Ising model on the tetragonal lattice of chains, with J₁, J₂, J₄ and h

The infinite tetragonal lattice of chains consists of the integer points (x, y, z), with metric R² = 3x² + 3y² + z². Each site has a spin σ = ±1, and H = Σ J σᵢσⱼ − Σ h σᵢ, counting each pair once, with couplings labelled by symmetry class.

class | R² | example | pairs per site
1 | 1 | (0,0,0) to (0,0,1) | 1
2 | 3 | (0,0,0) to (1,0,0) | 2
4 | 6 | (0,0,0) to (1,1,0) | 2

Bound the ground-state energy per site, E₀, for (J₁, J₂, J₄, h) = (4, 1, 2, 17), (−12, 1, 1, 5), (3, −1, 1, 9), (−3, −1, 1, 1) and (4, −1, 1, 1).

With spatial averages M = ⟨σ⟩ and C = ⟨σᵢσⱼ⟩, the energy per site is E = J₁C₁ + 2J₂C₂ + 2J₄C₄ − hM. An inequality that holds in every state of a small cluster can be averaged over all the cluster's symmetry images. That makes it a linear constraint on these moments in any configuration, periodic or not. Below, a, b, c, … are the values on a cluster's sites, in order, and brackets give the classes of their pairs. Each step adds a constraint that the last optimum violates, and minimizes E again. The steps were picked from a wider search, with the final certificate known.

For (4, 1, 2, 17), E = −17M + 4C₁ + 2C₂ + 4C₄. Term by term, E ≥ −27 at the moments (M, C₁, C₂, C₄) = (1, −1, −1, −1).
On the pair a (0,0,0), b (1,1,0) [in class 4], L₁ = ⟨(1−a)(1−b)⟩ = 1 − 2M + C₄ ≥ 0. It was −2 at the last optimum; now linear programming gives E ≥ −19 at (1, −1, −1, 1).
On (0,0,0), (0,0,1) [in class 1], L₂ = ⟨(1−a)(1−b)⟩ = 1 − 2M + C₁ ≥ 0. It was −2; now E ≥ −11 at (1, 1, −1, 1).
On (0,0,0), (1,0,0) [in class 2], L₃ = ⟨(1−a)(1−b)⟩ = 1 − 2M + C₂ ≥ 0. It was −2; now E ≥ −10 at (0, −1, −1, −1).
On the right triangle a (0,0,0), b (1,0,0), c (0,1,0) [ab, ac in class 2; bc in 4], ⟨(a+b+c)²⟩ = 3 + 4C₂ + 2C₄ ≥ 1, as the sum is odd, so L₄ = 1 + 2C₂ + C₄ ≥ 0. It was −2; now E ≥ −9 at (1/3, −1/3, −1/3, −1/3).
On the square a (0,0,0), b (1,0,0), c (0,1,0), d (1,1,0) [ab, ac, bd, cd in 2; ad, bc in 4], ⟨(a+b+c+d−1)²⟩ = 5 − 8M + 8C₂ + 4C₄ ≥ 1, so L₅ = 1 − 2M + 2C₂ + C₄ ≥ 0. It was −2/3; now E ≥ −17/2 at (1/2, 0, 0, 0).
The certificate is E + 17/2 = (13/4)L₁ + 4L₂ + (1/2)L₃ + (3/4)L₅, in which no term is negative. From above, a search of periodic cells suggests σ = −1 only at (0,0,0), with periods (0,0,2), (1,1,1), (1,−1,1) (4-site cell). Per cell 2 of 4, 4 of 8 and 4 of 8 pairs are antiparallel, which matches the optimum, so E₀ = −17/2.
Relative to the ordering energy (a uniformly random configuration’s energy minus this one’s), 17/2, the gap went 218%, 124%, 29%, 18%, 5.9%, 0, and dropping one constraint reopens it to 76% (L₁), 76% (L₂), 5.9% (L₃) or 5.9% (L₅). For general couplings the multipliers are (4J₄ + h − 2J₁ − 4J₂)/4 on L₁, J₁ on L₂, (h − 2J₁ − 4J₄)/2 on L₃ and (2J₁ + 4J₂ + 4J₄ − h)/4 on L₅. Varying h alone, the proof holds for 16 ≤ h ≤ 20. Below 16 the structure is beaten by σ = −1 only where y + z ≡ 0 mod 2 (2-site cell), with moments (0, −1, 0, −1). Above 20 it is beaten by σ = +1 everywhere, with moments (1, 1, 1, 1).

For (−12, 1, 1, 5), E = −5M − 12C₁ + 2C₂ + 2C₄. With L₁ to L₅, E ≥ −29/2 at (1/2, 1, 0, 0).
The certificate is E + 29/2 = (5/4)L₁ + (1/2)L₃ + (3/4)L₅ + 12(1 − C₁). Take σ = −1 only at (0,0,0), with periods (0,0,1), (2,0,0), (0,2,0) (4-site cell). Per cell 0 of 4, 4 of 8 and 4 of 8 pairs are antiparallel, which matches the optimum, so E₀ = −29/2.
Relative to the ordering energy, 29/2, dropping one constraint reopens the gap to 17% (L₁), 3.4% (L₃) or 3.4% (L₅). For general couplings the multipliers are (4J₄ + h − 4J₂)/4 on L₁, (h − 4J₄)/2 on L₃, (4J₂ + 4J₄ − h)/4 on L₅ and −J₁ on (1 − C₁). Varying h alone, the proof holds for 4 ≤ h ≤ 8. Below 4 the structure is beaten by σ = −1 only where y ≡ 0 mod 2 (2-site cell), with moments (0, 1, 0, −1). Above 8 it is beaten by σ = +1 everywhere, with moments (1, 1, 1, 1).

For (3, −1, 1, 9), E = −9M + 3C₁ − 2C₂ + 2C₄. With L₁ to L₅, E ≥ −7 at (0, −1, 1, −1).
On the sites of L₄, (b+c−a)² ≥ 1 gives L₆ = 1 − 2C₂ + C₄ ≥ 0. It was −2; now E ≥ −6 at (1, 1, 1, 1).
The certificate is E + 6 = (3/2)L₁ + 3L₂ + (1/2)L₆ + (1 − C₂). Take σ = +1 everywhere. Per cell 0 of 1, 0 of 2 and 0 of 2 pairs are antiparallel, which matches the optimum, so E₀ = −6.
Relative to the ordering energy, 6, the gap went 17%, 0, and dropping one constraint reopens it to 5.6% (L₁), 100% (L₂) or 17% (L₆). As M = 1 − (1/2)L₁ + (1/2)L₆ − (1 − C₂), and M ≤ 1 always, any configuration within ε of E₀ has 1 − ε ≤ M ≤ 1.

For (−3, −1, 1, 1), E = −M − 3C₁ − 2C₂ + 2C₄. With L₁ to L₆, E ≥ −5 at (0, 1, 0, −1).
The certificate is E + 5 = (1/2)L₁ + L₆ + 3(1 − C₁) + (1/2)(1 + C₄). Take σ = −1 only where y ≡ 0 mod 2 (2-site cell). Per cell 0 of 2, 2 of 4 and 4 of 4 pairs are antiparallel, which matches the optimum, so E₀ = −5.
Relative to the ordering energy, 5, dropping one constraint reopens the gap to 40% (L₆). Dropping just L₁ costs nothing. The simpler choice of σ = +1 everywhere has moments (1, 1, 1, 1), so the certificate's nonzero term is 1 + C₄ = 2, and it lies (1/2)·2 = 1 above the lower bound.

For (4, −1, 1, 1), E = −M + 4C₁ − 2C₂ + 2C₄. With L₁ to L₆, E ≥ −6 at (0, −1, 0, −1).
The certificate is E + 6 = (1/2)L₁ + L₆ + 4(1 + C₁) + (1/2)(1 + C₄). Take σ = −1 only where y + z ≡ 0 mod 2 (2-site cell). Per cell 2 of 2, 2 of 4 and 4 of 4 pairs are antiparallel, which matches the optimum, so E₀ = −6.
Relative to the ordering energy, 6, dropping one constraint reopens the gap to 33% (L₆). Dropping just L₁ costs nothing. The simpler choice of σ = +1 everywhere has moments (1, 1, 1, 1), so the certificate's nonzero terms are 1 + C₁ = 2 and 1 + C₄ = 2, and it lies 4·2 + (1/2)·2 = 9 above the lower bound.

The searches whose results were kept took under 0.01 s, with candidate clusters and inequalities already listed.